Spin-polarized electrons in the n = 2 Landau level at ν = 1/7 with Coulomb repulsion: bounds in the thermodynamic limit

Spin-polarized electrons are restricted to the n = 2 Landau level of the infinite plane, at filling ν = 1/7. In units of the magnetic length ℓ and e²/ℓ, the potential's Fourier transform is 2πf(q)/q with f = 1, the level's form factor is F(q) exp(−q²/4) with F = 1 − q² + (1/8) q⁴, and a uniform background cancels the q = 0 term. Bound e, the least energy per particle of a translation-invariant state.

Bounds are rounded outwards (lower ones down, upper ones up). Gaps come from the printed numbers.

A full level has the exchange energy −X, with X = ½∫ f F² exp(−q²/2) dq ≈ 0.40146 (rounded up), and uniform Hartree–Fock has e₀ = −νX ≈ −0.0574. Fourier components b_G of the local filling add Σ b_G² U(G)/(2ν), where U is the direct minus the exchange potential. These periodic states (the crystals are triangular), averaged over translations, bound e from above. Each shows its first shells with |b_G| > 0.002, with U at the unrounded G, and r collects the other shells and the rounding.
Stripes of wave number 1, G ≈ 1.00, 2.00, 3.00: e₀ + (7/2)·[2·0.138²·(−0.472) + 2·0.124²·(−0.361) + 2·0.103²·(−0.343) + r] ≤ −0.204, with r ≈ −0.0058.
Electron crystal, G ≈ 1.02, 1.76, 2.04: e₀ + (7/2)·[6·0.110²·(−0.473) + 6·0.066²·(−0.355) + 6·0.051²·(−0.363) + r] ≤ −0.2398, with r ≈ −0.00285.
Two-electron bubbles, G ≈ 0.72, 1.25, 1.44: e₀ + (7/2)·[6·0.109²·(−0.278) + 6·0.059²·(−0.435) + 6·0.041²·(−0.388) + r] ≤ −0.196, with r ≈ −0.007.
Three-electron bubbles, G ≈ 0.59, 1.02, 1.18: e₀ + (7/2)·[6·0.109²·0.023 + 6·0.058²·(−0.473) + 6·0.039²·(−0.453) + r] ≤ −0.124, with r ≈ −0.007.

The pair projector on relative angular momentum m has the Fourier transform 4π L_m(q²) exp(−q²/2), with Laguerre's L_m. A positive-definite interaction costs at least its Hartree energy less its self-energy, which for that projector is ν − (−1)^m per particle. Pairs with even m don't occur, so their energies can be changed freely, and the others can be lowered. So add any pair energies w_m with w_m ≤ 0 for odd m and P(q) = f F² + 2q Σ w_m L_m(q²) ≥ 0 for q ≥ 0. Then e ≥ −X − (6/7) Σ_even w_m + (8/7) Σ_odd w_m.
With w₀, …, w₆ = −0.0866, 0, −0.0457, −0.0207, −0.0672, −0.0139, 0, Σ w_m L_m(x) = −0.2341 + 0.4918 x − 0.65 x²/2! + 0.4285 x³/3! − 0.1367 x⁴/4! + 0.0139 x⁵/5!, at x = q². An exact root count shows P ≥ 0, with local minima of 0.00013 at q ≈ 1.11, 0.00056 at q ≈ 2.26 and 0.089 at q ≈ 3.62. So e ≥ −0.40146 + (−6/7)·(−0.1995) + (8/7)·(−0.0346) ≥ −0.2701.
With w₀, …, w₈ = −0.135, −0.0304, −0.0718, −0.0398, −0.0834, −0.0251, −0.0088, −0.0028, 0.0001, Σ w_m L_m(x) = −0.397 + 0.8241 x − 1.1306 x²/2! + 0.8928 x³/3! − 0.4319 x⁴/4! + 0.1311 x⁵/5! − 0.0256 x⁶/6! + 0.002 x⁷/7! + 0.0001 x⁸/8!, at x = q². An exact root count shows P ≥ 0, with local minima of 0.00024 at q ≈ 1.06, 0.0017 at q ≈ 2.04, 0.016 at q ≈ 3.12 and 1.7 at q ≈ 4.38. So e ≥ −0.40146 + (−6/7)·(−0.2989) + (8/7)·(−0.0981) ≥ −0.2574.

The table gives the best such bound, with w_m to six places, as more m are used, so its rows are separate certificates that can beat the more coarsely rounded working above. It also describes the dual optimum (uncertified): the rings where P = 0, which carry all its structure factor, and its pairs per particle in each channel, which would be 2/7 without correlations.
m ≤ | e ≥ | gap | first rings, q | pairs, m = 1, 3, … | time
0 | −0.4015 | 89% | – | – | 40 ms
2 | −0.4015 | 89% | – | – | 0.2 s
4 | −0.4015 | 89% | – | – | 0.2 s
6 | −0.2699 | 17% | 1.11, 2.26, 3.62 | 0.02, 0, 0 | 0.3 s
8 | −0.2569 | 9.4% | 1.06, 2.04, 3.13 | 0, 0, 0, 0 | 0.3 s
12 | −0.2530 | 7.2% | 1.02, 1.89, 2.78 | 0, 0, 0, 0 | 0.4 s
20 | −0.2529 | 7.2% | 1.02, 1.88, 2.72 | 0, 0, 0, 0 | 0.5 s
32 | −0.2526 | 7.0% | 1.02, 1.78, 2.11 | 0, 0, 0, 0 | 1 s
So −0.2526 ≤ e ≤ −0.2398, with the lower bound from the row m ≤ 32, whose own certificate isn't printed. Gaps are shares of e₀ − (−0.2398) = 0.1824, and include the trial state's error.

Other fillings, with m ≤ 20:
ν | e ≥ | e ≤ | best state tried
1/6 | −0.2639 | −0.2460 | electron crystal
1/4 | −0.2881 | −0.2639 | two-electron bubbles
1/3 | −0.3088 | −0.2807 | two-electron bubbles
2/5 | −0.3241 | −0.2914 | three-electron bubbles
1/2 | −0.3392 | −0.3070 | stripes of wave number 1